A two-dimensional exciton on an ionized donor in a trap: a lower bound from the local energy, built term by term

Particles 1 and 2 move in the xy plane with masses 1 and 1 and charges −1 and 1, around a fixed particle 3 of charge 1. The distances of 1 and 2 from 3 are a and b, and from each other u. Throughout, ∇² stands for Σ∇ᵢ²/mᵢ and ∇f·∇g for Σ∇ᵢf·∇ᵢg/mᵢ, summed over the moving particles. Harmonic traps of frequencies 4 and 10 pull 1 and 2 towards 3. E is the ground-state energy. In units with ħ = 1, in which the Coulomb energy of unit charges at unit distance is 1,
  H = −∇²/2 + V, with V = −1/a + 1/b − 1/u + 8a² + 50b².
A large variational calculation gives E ≈ 10.76476 (computed). The task is to prove a lower bound without a basis set.

The configurations are |a − b| ≤ u ≤ a + b. The cosines of the triangle's angles at 1, 2 and 3 are c₁ = (a² + u² − b²)/(2au), c₂ = (b² + u² − a²)/(2bu) and c = (a² + b² − u²)/(2ab). The lowest state is unique and has no nodes, so it is a function of a, b and u. With Δ = ∇²,
  |∇a|² = 1, |∇b|² = 1, |∇u|² = 2, ∇a·∇b = 0, ∇a·∇u = c₁, ∇b·∇u = c₂, Δa = 1/a, Δb = 1/b, Δu = 2/u.

The local energy of φ = exp(−S) is
  W = Hφ/φ = V + ΔS/2 − |∇S|²/2.
For any state ψ of this form, integration by parts gives ⟨ψ|H − W|ψ⟩ = ∫|∇ψ − ψ∇φ/φ|²/2 ≥ 0, so E ≥ inf W (Barta's inequality). Here S must be finite inside the region. It may have cusps, but no kink across a surface, which would add a delta function to W. W is concave in the coefficients of S, so optimizing them is a convex problem with one constraint for each configuration, and only a few constraints are active. Adding a multiple of f to S changes W at the rate Δf/2 − ∇S·∇f. It can raise the best bound by at most its coefficient times the sum of these rates, weighted by the active constraints' Lagrange multipliers. Limits are for ε → 0⁺. Where W diverges, the constraint is that its leading coefficient is not negative, and the rates are those of that coefficient. The rates use the printed coefficients. Multipliers and optimized values are only computed. The multipliers add up to 1, apart from those where W diverges, and negligible ones are left out. “Proved” means that W ≥ the bound, with its denominators cleared, was verified rigorously for all configurations by Bernstein subdivision. Proved bounds are rounded down, and the gaps and their percentages come from the bounds and E as printed.

Start with S = αa + βb + γu + δa² + ηb², for which
  W = (α − 2)/(2a) + (β + 2)/(2b) + (γ − 1)/u − γ² + 2δ + 2η + 8a² + 50b² − (α + 2δa)²/2 − (β + 2ηb)²/2 − γc₁(α + 2δa) − γc₂(β + 2ηb).
With η = 5, δ = 0.7, γ = 1, β = −1.4 and α = 2, E ≥ 8.3 is proved, which leaves a gap of 2.5 to the computed E.
At the optimum, the active constraints are:
  (1) a = 0.294, b = 0.247, u = 0.541 (in line on opposite sides of 3): multiplier 1
  (2) a = 0.5 + ε, b = 0.5, u = ε (particles 1 and 2 together): εW → γ − 1, multiplier 3.6
  (3) a = ε, b = 0.5 + ε, u = 0.5 (particle 1 at 3, in line on the same side of 3): εW → α/2 − 1, multiplier 3.4
  (4) a = ε, b = 1/ε + ε, u = 1/ε (particle 1 at 3, particle 2 far away, in line on the same side of 3): ε²W → 50 − 2η², multiplier 0.05

Each new term comes from a scan of simple ones, with constants sized from the variational wave function. Every candidate in turn is added, with all the coefficients roughly optimized, and one is picked by how much of the gap it closes, with a penalty for a long Δf. The other candidates shown are sampled afterwards, favouring those that gain, but leaving out any that beat it or nearly tie. Pairs of the candidates shown are tried too, though some may be skipped. A pair is kept only if it looks clearly better than those tried that include the term picked and have no tiny coefficient. The search also tries dropping a term that it added earlier, or changing any constant in it. These tries are reported only when they are adopted.

Round 1. About 190 candidates are tried for a term ζf, including these:
  f = u², Δf = 8.
  f = ln(0.5 + u²), Δf = 16/(1 + 2u²)².
  f = ln(0.1 − a + b + u), Δf = −1/(a(0.1 − a + b + u)) + 1/(b(0.1 − a + b + u)) + 2/(u(0.1 − a + b + u)) − 2(2 − c₁ + c₂)/(0.1 − a + b + u)².
  f = (a − b)²/(0.1 + u), Δf = 2(a − b)/(a(0.1 + u)) − 2(a − b)/(b(0.1 + u)) + 4/(0.1 + u) − 2(a − b)²/(u(0.1 + u)²) + 4(a − b)(c₂ − c₁)/(0.1 + u)² + 4(a − b)²/(0.1 + u)³.
With all the coefficients optimized again:
  f | rates at (1), (2), (3), (4) | weighted sum | best ζ | bound
  u² | −1.9, 0, 0, −20 | −2.9 | −0.46 | 9.38
  ln(0.5 + u²) | −4.3, 0, 0, 0 | −4.3 | −0.27 | 9.28
  ln(0.1 − a + b + u) | −9.0, 10, −0.45, 0 | 25 | 0.011 | 8.49
  (a − b)²/(0.1 + u) | 2.9, 0, −0.83, 0 | 0.078 | no gain (meaning under about 1% of what is left to gain)
Keep u², so that S = αa + βb + γu + δa² + ηb² + ζu².
With ζ = −0.46, η = 5.2, δ = 1.26, γ = 1, β = −1.05 and α = 2, E ≥ 9.35 is proved, which leaves a gap of 1.4.
At the optimum, the active constraints are:
  (1) a = 0.192, b = 0.255, u = 0.447 (in line on opposite sides of 3): multiplier 0.69
  (2) a = 0.411, b = 0.185, u = 0.226 (in line on the same side of 3): multiplier 0.19
  (3) a = 0.368, b = 0.246, u = 0.428 (86° apart as seen from 3): multiplier 0.1
  (4) a = 1.4, b = 1.53, u = 0.13 (in line on the same side of 3): multiplier 0.02
  (5) a = ε, b = 0.5 + ε, u = 0.5 (particle 1 at 3, in line on the same side of 3): εW → α/2 − 1, multiplier 2.3
  (6) a = 0.5 + ε, b = 0.5, u = ε (particles 1 and 2 together): εW → γ − 1, multiplier 2.2

Round 2. About 190 candidates are tried for a term κf, including these:
  f = ln(0.02 + (b − u)²), Δf = 2(b − u)/(b(0.02 + (b − u)²)) − 4(b − u)/(u(0.02 + (b − u)²)) + 2(3 − 2c₂)/(0.02 + (b − u)²) + 4(2c₂ − 3)(b − u)²/(0.02 + (b − u)²)².
  f = (a − b)², Δf = 8 − 2a/b − 2b/a.
  f = u²/(0.5 + a + b)², Δf = 8/(0.5 + a + b)² − 2u²/(a(0.5 + a + b)³) − 2u²/(b(0.5 + a + b)³) − 8u(c₁ + c₂)/(0.5 + a + b)³ + 12u²/(0.5 + a + b)⁴.
  f = ln(0.5 + u²).
  f = b²/(0.3 + b), Δf = 4/(0.3 + b) − 5b/(0.3 + b)² + 2b²/(0.3 + b)³.
With all the coefficients optimized again:
  f | rates at (1), (2), (3), (4), (5), (6) | weighted sum | best κ | bound
  ln(0.02 + (b − u)²) | −24, 190, −25, −17, 0, −3.7 | 8.6 | no gain
  (a − b)² | 2.0, −0.36, 1.4, −0.89, −0.5, 0 | 0.28 | no gain
  u²/(0.5 + a + b)² | −3.2, 2.1, −0.25, 0.11, −0.25, 0 | −2.4 | −0.13 | 9.47
  ln(0.5 + u²) | −2.6, 3.5, −1.2, 1.9, 0, 0 | −1.2 | −0.17 | 9.49
  b²/(0.3 + b) | 0.36, 2.4, 0.70, −15, 0, 0 | 0.47 | 1.4 | 9.81
Keep b²/(0.3 + b), so that S = αa + βb + γu + δa² + ηb² + ζu² + κb²/(0.3 + b).
With κ = 1.44, ζ = −0.45, η = 4.96, δ = 1.3, γ = 1, β = −2 and α = 2, E ≥ 9.8 is proved, which leaves a gap of 0.96.
At the optimum, the active constraints are:
  (1) a = 0.142, b = 0.332, u = 0.474 (in line on opposite sides of 3): multiplier 0.42
  (2) a = 0.37, b = 0.15, u = 0.22 (in line on the same side of 3): multiplier 0.29
  (3) a = 0.36, b = 0.34, u = 0.48 (87° apart as seen from 3): multiplier 0.23
  (4) a = 0.791, b = 0.814, u = 0.023 (in line on the same side of 3): multiplier 0.06
  (5) a = ε, b = 0.5 + ε, u = 0.5 (particle 1 at 3, in line on the same side of 3): εW → α/2 − 1, multiplier 2.1
  (6) a = 0.5 + ε, b = ε, u = 0.5 (particle 2 at 3, in line on the same side of 3): εW → β/2 + 1, multiplier 0.55

Round 3. About 190 candidates are tried for a term νf, including these:
  f = ln(0.3 + a² + u²), Δf = 40(9 + 10a² + 10b²)/(3 + 10a² + 10u²)².
  f = bu/(3 + a + b + u), Δf = 2b/(u(3 + a + b + u)) + u/(b(3 + a + b + u)) + 2c₂/(3 + a + b + u) − bu/(a(3 + a + b + u)²) − 2b(3 + c₁ + c₂)/(3 + a + b + u)² − u(3 + 2c₂)/(3 + a + b + u)² + 4bu(2 + c₁ + c₂)/(3 + a + b + u)³.
  f = ln(0.5 − a + b + u), Δf = −1/(a(0.5 − a + b + u)) + 1/(b(0.5 − a + b + u)) + 2/(u(0.5 − a + b + u)) − 2(2 − c₁ + c₂)/(0.5 − a + b + u)².
  f = u²/(3 + a + b + u), Δf = 8/(3 + a + b + u) − u²/(a(3 + a + b + u)²) − u²/(b(3 + a + b + u)²) − 2u(5 + 2c₁ + 2c₂)/(3 + a + b + u)² + 4u²(2 + c₁ + c₂)/(3 + a + b + u)³.
  f = a²/(1 + a + b + u), Δf = 4/(1 + a + b + u) − a²/(b(1 + a + b + u)²) − 2a²/(u(1 + a + b + u)²) − a(5 + 4c₁)/(1 + a + b + u)² + 4a²(2 + c₁ + c₂)/(1 + a + b + u)³.
With all the coefficients optimized again:
  f | rates at (1), (2), (3), (4), (5), (6) | weighted sum | best ν | bound
  ln(0.3 + a² + u²) | −4.9, −0.62, −5.5, −0.42, 0, 0 | −3.5 | −0.14 | 10.01
  bu/(3 + a + b + u) | −0.32, −0.053, −0.27, 6.8, −0.0078, 0.063 | 0.21 | no gain
  ln(0.5 − a + b + u) | −6.5, 13, −4.5, 47, −0.33, 1 | 2.7 | no gain
  u²/(3 + a + b + u) | −0.56, 0.50, −0.24, 0.81, −0.0078, −0.0078 | −0.12 | −1.1 | 9.88
  a²/(1 + a + b + u) | 0.49, −0.91, −0.19, −3.5, 0, −0.031 | −0.33 | −0.57 | 9.86
Keep ln(0.3 + a² + u²), so that S = αa + βb + γu + δa² + ηb² + ζu² + κb²/(0.3 + b) + ν ln(0.3 + a² + u²).
With ν = −0.14, κ = 1.6, ζ = −0.3, η = 4.85, δ = 1.5, γ = 1.05, β = −1.988 and α = 2.02, E ≥ 9.97 is proved, which leaves a gap of 0.79.
At the optimum, the active constraints are:
  (1) a = 0.498, b = 0.403, u = 0.655 (93° apart as seen from 3): multiplier 0.33
  (2) a = 0.225, b = 0.136, u = 0.089 (in line on the same side of 3): multiplier 0.3
  (3) a = 0.064, b = 0.299, u = 0.363 (in line on opposite sides of 3): multiplier 0.28
  (4) a = 0.49, b = 0.67, u = 0.18 (in line on the same side of 3): multiplier 0.06
  (5) a = 0.33, b = 0.4, u = 0.35 (56° apart as seen from 3): multiplier 0.03
  (6) a = 0.5 + ε, b = ε, u = 0.5 (particle 2 at 3, in line on the same side of 3): εW → β/2 + 1, multiplier 0.34

Round 4. About 190 candidates are tried for a term τf, including these:
  f = b²/(a + u), Δf = 4/(a + u) − b²/(a(a + u)²) − 2b²/(u(a + u)²) − 4bc₂/(a + u)² + 2b²(3 + 2c₁)/(a + u)³.
  f = (u − a)³/(0.3 + b)², Δf = −3(u − a)²/(a(0.3 + b)²) + 6(u − a)²/(u(0.3 + b)²) + 6(3 − 2c₁)(u − a)/(0.3 + b)² − 2(u − a)³/(b(0.3 + b)³) − 12c₂(u − a)²/(0.3 + b)³ + 6(u − a)³/(0.3 + b)⁴.
  f = (u − a)/(0.5 + a + u), Δf = 2(2a − u + 12a² − 2au − 6u² + 8a³ − 8a²u + 8ab² − 8b²u)/(au(1 + 2a + 2u)³).
  f = b/(0.2 + a + u), Δf = 1/(b(0.2 + a + u)) − b/(a(0.2 + a + u)²) − 2b/(u(0.2 + a + u)²) − 2c₂/(0.2 + a + u)² + 2b(3 + 2c₁)/(0.2 + a + u)³.
  f = (a − b)².
  f = (b − u)³/(0.1 + a)², Δf = 3(b − u)²/(b(0.1 + a)²) − 6(b − u)²/(u(0.1 + a)²) + 6(3 − 2c₂)(b − u)/(0.1 + a)² − 2(b − u)³/(a(0.1 + a)³) + 12c₁(b − u)²/(0.1 + a)³ + 6(b − u)³/(0.1 + a)⁴.
  f = a(b − u)/(0.2 + b + u).
With all the coefficients optimized again:
  f | rates at (1), (2), (3), (4), (5), (6) | weighted sum | best τ | bound
  b²/(a + u) | 0.20, 12, 2.2, −12, 0.45, 0 | 3.6 | 0.048 | 10.11
  (u − a)³/(0.3 + b)² | 0.96, 1.7, −4.9, −5.3, 0.29, 0 | −0.85 | −0.023 | 10.02
  (u − a)/(0.5 + a + u) | −0.68, 8.6, −8.5, 1.2, −0.46, 0 | 0.034 | no gain
  b/(0.2 + a + u) | 0.21, 14, 0.10, −7.1, 0.11, 0.42 | 4.0 | 0.071 | 10.18
  (a − b)² | 1.9, 0.99, −0.86, 0.31, 1.9, −0.5 | 0.59 | no gain
  (b − u)³/(0.1 + a)² | −2.0, 6.9, −1.3, −13, 1.5, 1.0 | 0.65 | no gain
  a(b − u)/(0.2 + b + u) | 0.32, −3.4, −1.3, −0.054, −0.27, 0.61 | −1.1 | −0.10 | 10.07
Keep b/(0.2 + a + u), so that S = αa + βb + γu + δa² + ηb² + ζu² + κb²/(0.3 + b) + ν ln(0.3 + a² + u²) + τb/(0.2 + a + u).
With τ = 0.07, ν = −0.15, κ = 1.3, ζ = −0.27, η = 4.99, δ = 1.37, γ = 1.088, β = −2 and α = 2.09, E ≥ 10.15 is proved, which leaves a gap of 0.61.

So far, S = 2.09a − 2b + 1.088u + 1.37a² + 4.99b² − 0.27u² + 1.3b²/(0.3 + b) − 0.15 ln(0.3 + a² + u²) + 0.07b/(0.2 + a + u)
gives E ≥ 10.15. The gap is 25% of the first one. Optimized, all the terms give 10.18, and leaving out one that was added earlier would give:
  without u²: 9.48
  without b²/(0.3 + b): 9.67
  without ln(0.3 + a² + u²): 9.81

The search went further. Those steps are left out, as each gained little or was not proved, but they did lead to a better bound. The best one proved is E ≥ 10.3, which leaves a gap of 0.46, and comes from
  S = 1.906a − 1.956b + 1.017u + 1.37a² + 5.04b² − 0.2u² + 1.2b²/(0.3 + b) − 0.11 ln(0.3 + a² + u²) + 0.06b/(0.2 + a + u) − 0.05(u − a)²/(0.1 + b) + 0.03(a − b)/(0.2 + a + b).